Two-sided bounds on the ionization energies of BaS

BaS has a bond of 2.53 Å, with z pointing from Ba to S. Ĥ is the Coulomb Hamiltonian of 8 electrons (18 more are frozen) in 9 orbitals: 6σ² 7σ² 3π⁴ of Hartree–Fock (RHF) in def2-TZVP (whose core potential replaces a further 46 electrons, not counted in the labels), and the span of their 5 most occupied MP2 natural virtuals. Its rounded integrals define a finite-basis problem, not the continuum one. Energies are in eV, with totals counted from E(RHF) = −422.681 Eh. The Fock levels are 6σ −18.92, 7σ −6.68, 3π −6.62, 4π 9.47, 8σ 10.38 and 1δ 18.60. Percentages are uncertified weights of vectors in excitations i → a of the RHF determinant (only the largest are listed).

ψ is the lowest of 1380 ¹A₁ states (in C₂v). Bound the vertical ionization energies I₁ ≤ I₂ ≤ …, counted within each symmetry, to ²B₂ and ²A₁ states of BaS⁺ in the same orbitals, with trial spaces of up to n + 1 holes and n particles (1h, 2h1p, …) and sharp floors under higher levels. Bounds are rounded outwards. Widths are taken from the printed bounds; other table entries, intermediate steps and diagnostics use unrounded values.

As exceptions, the intervals for I + ε and comparisons between bounds come from the printed numbers. In the tables, the Ritz value θ₁ is an upper bound, and so is rounded up.

A converged Temple bound fixes ψ's energy at −2.3777. Counted from there, Ritz values θ_j are upper bounds on I_j. Let W be the Gram matrix of their residuals, with W₁₁ = σ₁². Let β_m be level m + 1, rounded down after an untimed diagonalization and proved by a Cholesky factorization, so that I_(m+1) ≥ β_m. If θ_m < β_m, the eigenvalues of the m×m matrix θ_j δ_jk − W_jk/√((β_m − θ_j)(β_m − θ_k)) are lower bounds on I₁ to I_m (Lehmann; Temple for m = 1).

²B₂ has 1512 states, beginning with 91% 3π hole, 84% 3π² → 4π, 65% 7σ² → 4π and 91% 3π² → 4π, and β₁ = 15.12, β₂ = 15.87 and β₃ = 16.02. The bare 3π hole has θ = 6.617 + 2.378, and 33% of its variance is from 2h1p terms; its largest part is 16% 7σ 3π² → 4π 8σ. At 4h3p, θ₁ = 6.369, θ₂ = 15.188, W₁₁ = 1.418, W₂₂ = 2.911 and |W₁₂| = 0.1217. Temple gives I₁ ≥ 6.369 − 1.418/(15.12 − 6.369) ≈ 6.20. For m = 2 the diagonal is 6.369 − 1.418/9.501 = 6.22 and 15.188 − 2.911/0.682 = 10.92, and the coupling 0.1217/√(9.501×0.682) = 0.0478, so I₁ ≥ 6.21 and I₂ ≥ 10.91.
space | size | ms | θ₁ | σ₁ | I₁ ≥ (m = 1) | I₁ ≥ (m = 2) | I₁ ≥ (m = 3) | I₂ without β₁
1h | 1 | 2 | 9.00 | 9.23 | −4.92 | – | – | –
2h1p | 21 | 5 | 7.66 | 6.72 | 1.59 | – | – | ≤ 17.35
3h2p | 156 | 6 | 6.55 | 3.15 | 5.39 | −56.92 | – | [5.48, 15.62]
4h3p | 546 | 25 | 6.37 | 1.19 | 6.20 | 6.21 | −32.09 | [10.91, 15.19]
5h4p | 1071 | 140 | 6.351 | 0.467 | 6.326 | 6.328 | 6.328 | [14.83, 15.14]
6h5p | 1407 | 310 | 6.3480 | 0.0739 | 6.3473 | 6.3473 | 6.3474 | [15.116, 15.129]
At 4h3p, m = 3 is 230 times looser than Temple.

²A₁ has 1536 states, beginning with 90% 7σ hole, 65% 7σ 3π → 4π, 87% 7σ 3π → 4π and 89% 7σ 3π → 4π, and β₁ = 14.53, β₂ = 15.42 and β₃ = 15.80. The bare 7σ hole has θ = 6.675 + 2.378, and 29% of its variance is from 2h1p terms; its largest part is 24% 7σ 3π² → 1δ². At 3h2p, Temple gives I₁ ≥ 6.358 − 3.206²/(14.53 − 6.358) ≈ 5.10.
space | size | ms | θ₁ | σ₁ | I₁ ≥ (m = 1) | I₁ ≥ (m = 2) | I₁ ≥ (m = 3)
1h | 2 | 4 | 9.06 | 9.78 | −8.42 | – | –
2h1p | 24 | 4 | 7.67 | 7.51 | −0.55 | – | –
3h2p | 162 | 5 | 6.36 | 3.21 | 5.10 | −125 | –
4h3p | 556 | 22 | 6.19 | 1.58 | 5.88 | 5.91 | 3.78
5h4p | 1086 | 130 | 6.153 | 0.463 | 6.127 | 6.129 | 6.130
6h5p | 1428 | 290 | 6.1501 | 0.138 | 6.1478 | 6.1480 | 6.1480
At 3h2p, m = 2 is 100 times looser than Temple.

The best bounds, including those from β, compare with Koopmans' theorem (ε is the Fock level, as rounded) as follows, for the distinct tabulated levels enclosed to within 2 eV:
state | largest part | I | width/I | Koopmans' −ε | I + ε
1 ²A₁ | 90% 7σ hole | [6.1480, 6.1501] | 0.034% | 6.68 | [−0.5320, −0.5299]
1 ²B₂ | 91% 3π hole | [6.3474, 6.3480] | 0.0095% | 6.62 | [−0.2726, −0.2720]
2 ²B₂ | 84% 3π² → 4π | [15.12, 15.129] | 0.060% | – | –

So 1 ²A₁ lies at least 0.1973 eV below 1 ²B₂, against Koopmans' order.